Seven quantum particles joined as a network of 8 bonds: bounds from springs

Seven distinguishable particles of mass 1 move in the two-dimensional continuum at zero total momentum. They are bonded along 12, 14, 15, 23, 24, 25, 36, 37, and H = Σpᵢ²/2mᵢ + Σ_bonds v(r), with ħ = 1. Bound the ground-state energy E for v = ln r and v = r.

Bounds are rounded outwards (lower ones down, upper ones up), and the constants in their formulas in the safe direction. Percentages come from the printed numbers.

If the kinetic energy is at least Σap², with each p conjugate to its bond, then E is at least the sum of the lowest levels e(a) of ap² + v. The naive split divides each particle's 1/2m equally among its bonds. Any springs kr²/2 on the bonds give a split that wastes nothing: if their ground state has ⟨r²⟩ = D on a bond, then a = kD²/2 and p = Σₗ⟨rₗ·r⟩pₗ/⟨r²⟩ (optimized Hall–Post). In the tables D, a and e are rounded down in turn, and sums count each bond of a row. For k = 1 the normal modes' z = ω² solve (z − 1)(z − 2)(z − 4)(z³ − 9z² + 21z − 7) = 0, and are 0.398, 1, 2, 3.34, 4, 5.26, so Σω = ΣD ≈ 9.17.
bonds | naive a | D | a
12 | 1/6 + 1/8 = 7/24 | 0.97152 | 0.47192
14, 15 | 1/6 + 1/4 = 5/12 | 1.10355 | 0.60891
23 | 1/8 + 1/6 = 7/24 | 1.18628 | 0.70363
24, 25 | 1/8 + 1/4 = 3/8 | 1.07508 | 0.57789
36, 37 | 1/6 + 1/2 = 2/3 | 1.32582 | 0.87889

For v = ln r, scaling gives e(a) ≥ 0.526508 + (ln a)/2. The best springs obey k ∝ 1/D, solved by iteration (0.06 s) and rounded.
bond | naive e | e at k = 1 | tuned k | D | a | e
12 | −0.0896 | 0.15103 | 1 | 1.00973 | 0.50977 | 0.18961
14 (×2) | 0.0887 | 0.27846 | 0.86 | 1.17657 | 0.59525 | 0.26712
23 | −0.0896 | 0.35075 | 0.73 | 1.38600 | 0.70116 | 0.34899
24 (×2) | 0.0360 | 0.25232 | 0.88 | 1.14525 | 0.57710 | 0.25163
36 (×2) | 0.3237 | 0.46196 | 0.59 | 1.71798 | 0.87067 | 0.45726
Summing over bonds gives E ≥ 0.7176 (naive), 2.48726 (k = 1) and 2.49062 (tuned k). Parabolas α + 0.978 kr²/2 that touch v lie above it, so envelope theory gives Σα + Σω ≤ −2.9473 + 8.0882 × √0.978, and E ≤ 5.0515. A Gaussian with variances sD has ⟨H⟩ ≤ 2.0221/s + 4 ln s + 1.4712, so E ≤ 2.7426 at s = 0.506. Write it as exp(−ρ²/4s). Any function of this hyperradius ρ sees at most −0.67404∇² + 8 ln ρ − 8.1258 in 12 dimensions, the operator that reproduces those terms, so E ≤ 2.6883.
Thus 2.49062 ≤ E ≤ 2.6883. Relative to ⟨T⟩ = 4, the three splits fall short by 49%, 5.0% and 4.9%, and the envelope misses by 59%. Tuning the springs closes 2% of the gap left at k = 1.

For v = r, scaling gives e(a) ≥ 1.73721 a^(1/3). The best springs obey k ∝ 1/√D, solved by iteration (0.06 s) and rounded.
bond | naive e | e at k = 1 | tuned k | D | a | e
12 | 1.152 | 1.35251 | 1 | 0.98835 | 0.48841 | 1.36808
14 (×2) | 1.297 | 1.47243 | 0.93 | 1.13690 | 0.60103 | 1.46605
23 | 1.152 | 1.54513 | 0.89 | 1.25694 | 0.70305 | 1.54471
24 (×2) | 1.252 | 1.44699 | 0.95 | 1.10410 | 0.57904 | 1.44795
36 (×2) | 1.517 | 1.66404 | 0.82 | 1.46158 | 0.87584 | 1.66211
Summing over bonds gives E ≥ 10.436 (naive), 12.06456 (k = 1) and 12.06501 (tuned k). Parabolas α + 1.01 kr²/2 that touch v lie above it, so envelope theory gives Σα + Σω ≤ 4.366 + 8.717 × √1.01, and E ≤ 13.127. A Gaussian with variances sD has ⟨H⟩ ≤ 2.17912/s + 10.9882 √s, so E ≤ 12.111 at s = 0.54. Functions of its hyperradius see at most −0.726374∇² + 3.23872 ρ in 12 dimensions, so E ≤ 12.100.
Thus 12.06501 ≤ E ≤ 12.100. Relative to the best upper bound, the three splits fall short by 14%, 0.29% and 0.29%, and the envelope misses by 8.5%. Tuning the springs closes 1% of the gap left at k = 1.